Second-order bounds on the π population of C6 in thiophenolate

Thiophenolate, C₆H₅S⁻, is the planar ring C(S)–CH–CH–CH–CH–CH, numbered 1 to 6 in that order, with S7 on C1. The ring atoms lie on a circle in the yz plane, with z pointing from its centre to C1 and numbers increasing from +z towards +y, and outside bonds are radial. Its bonds, and their symmetric copies, are C1–C2 = 1.43, C2–C3 = 1.39, C3–C4 = 1.40, C1–S7 = 1.74 and C–H = 1.09 Å. Ĥ is the Coulomb Hamiltonian of 8 π electrons (50 more are frozen) in 7 orbitals: π₁² π₂² π₃² π₄² of Hartree–Fock (RHF) in cc-pVDZ, and the 3 virtual π combinations closest to the STO-3G space. Its rounded integrals define a finite-basis problem, not the continuum one. Energies are in Eh, with totals counted from E(RHF) = −627.683 Eh. The Fock levels are π₁ −0.343, π₂ −0.203 (28% on C1), π₃ −0.184 (26% each on C3 and C5), π₄ −0.071 (63% on S7), π₅ 0.402 (26% each on C2 and C6), π₆ 0.406 (36% on C1) and π₇ 0.623 (20% on C1). Percentages are uncertified weights of orbitals on atoms and, below, of vectors in excitations i → a of the RHF determinant (only the largest are listed).

ψ is the lowest of 260 ¹A₁ states (in C₂v), and A is the π population of C6, the number of electrons in its atomic orbital, averaged over its C₂v images. Operators are projected on these states. Atomic orbitals are the valence STO-3G functions, projected on the active orbitals and Löwdin-orthogonalized. Enclose ⟨A⟩ in ψ with a width quadratic in the error of the trial states φ: configuration interaction truncated by excitation rank. A sharp floor under the second level may be used. Bounds are rounded outwards. Widths are taken from the printed bounds; other table entries, intermediate steps and diagnostics use unrounded values.

As exceptions, shares of the width and ratios quoted in the text come from the printed numbers. The bound s on the sine of φ's angle to ψ is rounded up.

The one-electron matrix of A has the rounded eigenvalues 0 (×5), 0.5 (×2). Filling the unrounded ones from either end with 4 pairs gives A₋ = 0 ≤ A ≤ A₊ = 2. The second ¹A₁ level (84% π₄ → π₆), rounded down, is β = 0.221. A verified Cholesky factorization of Ĥ − β plus a rank-one term proves that only ψ lies below it (this step needs the whole matrix, and is not timed below). Let E and a be the means in φ, r = (Ĥ − E)φ, σ = ‖r‖ and f = (A − a)φ. By Temple and Eckart, the sine of φ's angle to ψ is at most s = σ/√(σ² + (β − E)²).

For x ⊥ φ, subtracting [Ĥ, |x⟩⟨φ| − |φ⟩⟨x|] from A leaves ⟨A⟩ unchanged since ψ is an eigenstate (the hypervirial theorem). In φ, the mean becomes a′ = a − 2⟨r, x⟩ and the spread ρ = ‖f − Kx‖, where K is Ĥ − E projected off φ. Splitting ψ along and across φ then puts ⟨A⟩ between a′ ∓ 2sρ + s²(A∓ − a′ ∓ 2σ‖x‖), and solving Kx ≈ f removes the term linear in s.

CISDTQ has E = −0.0617 and σ = 0.008293, so s = 0.008293/√(0.008293² + 0.2827²) ≈ 0.0294. It has a = 1.05802, ‖f‖ = 0.4333 and ⟨r, f⟩ = 1.11×10⁻⁵. On f, K has mean 0.49158 and root mean square 0.51044, so the best multiple is x = (0.49158/0.51044²) f = 1.89 f, with ρ = 0.4333×√(1 − (0.49158/0.51044)²) ≈ 0.117. With x minimizing ρ among m vectors f, Kf, …:
m | ms | ρ | ‖x‖ | a′ | 2sρ | lower | upper
0 | – | 0.433 | 0 | 1.05802 | 0.0254 | 1.031 | 1.085
1 | 1 | 0.117 | 0.818 | 1.05798 | 0.00684 | 1.050 | 1.066
2 | 3 | 0.0454 | 0.934 | 1.05799 | 0.00266 | 1.0544 | 1.0615
4 | 7 | 0.0147 | 0.968 | 1.05797 | 0.000864 | 1.0561 | 1.0597
8 | 10 | 0.00158 | 0.977 | 1.05797 | 9.25×10⁻⁵ | 1.0569 | 1.0589
16 | 13 | 4.12×10⁻⁶ | 0.977 | 1.05797 | 2.42×10⁻⁷ | 1.0570 | 1.0588

At m = 8 the bounds are 1.05797 − 9.25×10⁻⁵ − 0.000860×(1.058 + 0.016) and 1.05797 + 9.25×10⁻⁵ + 0.000860×(0.942 + 0.016). The two terms in ρ are then 9.2% of the width, against 94% at m = 0. The last x is 53% π₃ → π₅, 12% π₄ → π₆ and 12% π₄ → π₇, and its largest contributions to a′ − a are −1.5×10⁻⁵ (π₁ π₂ π₃² π₄ → π₅² π₆² π₇), −7.7×10⁻⁶ (π₁ π₂ π₃² π₄ → π₅² π₆ π₇²) and −7.2×10⁻⁶ (π₁² π₃² π₄ → π₅² π₆ π₇²).

Diagonalization gives 1.0580, from which these errors are counted. Each row uses the first m within 15% of its best width, and the last column divides its width by 0.0174, the distance from RHF's 1.0754 to the uncertified true 1.0580 (A₋ or A₊ marks a bound no better than that):
φ | dimension | σ | s | error of a | of the last a′ | width at m = 0 | m used | lower | upper | relative width
RHF | 1 | 0.221 | 0.708 | 0.017 | −0.0022 | 2.0 | 2 | 0.1 | A₊ | 110
CISD | 51 | 0.0686 | 0.239 | 0.0025 | −3.2×10⁻⁶ | 0.54 | 4 | 0.98 | 1.13 | 8.6
CISDT | 134 | 0.0614 | 0.215 | 0.00086 | 0.00012 | 0.47 | 8 | 1.00 | 1.11 | 6.3
CISDTQ | 222 | 0.00829 | 0.0294 | 5.0×10⁻⁵ | −7.5×10⁻⁷ | 0.054 | 8 | 1.0569 | 1.0589 | 0.11
CISDTQ5 | 253 | 0.00735 | 0.0260 | 7.7×10⁻⁶ | 9.6×10⁻⁷ | 0.048 | 8 | 1.0571 | 1.0587 | 0.092

From CISD to CISDTQ5, s falls 9.2-fold, the plain width 11-fold and the corrected one 94-fold. The RHF value, 1.075398, is first excluded by CISDTQ, and CISDTQ5 proves that correlation in this space lowers ⟨A⟩ by 0.0166 to 0.0183. Of the uncertified shift, −0.0174, changes of occupation (chiefly π₂ −0.041, π₃ −0.067, π₄ −0.030, π₅ +0.072 and π₆ +0.066) supply 0.0004. The other −0.0178 is off-diagonal, A_pq times the density matrix, with its largest terms from π₃–π₅ (2×0.250×(−0.0116) ≈ −0.0058), π₂–π₄ (2×0.0668×(−0.0305) ≈ −0.0041) and π₄–π₆ (2×0.0623×(−0.0181) ≈ −0.0023).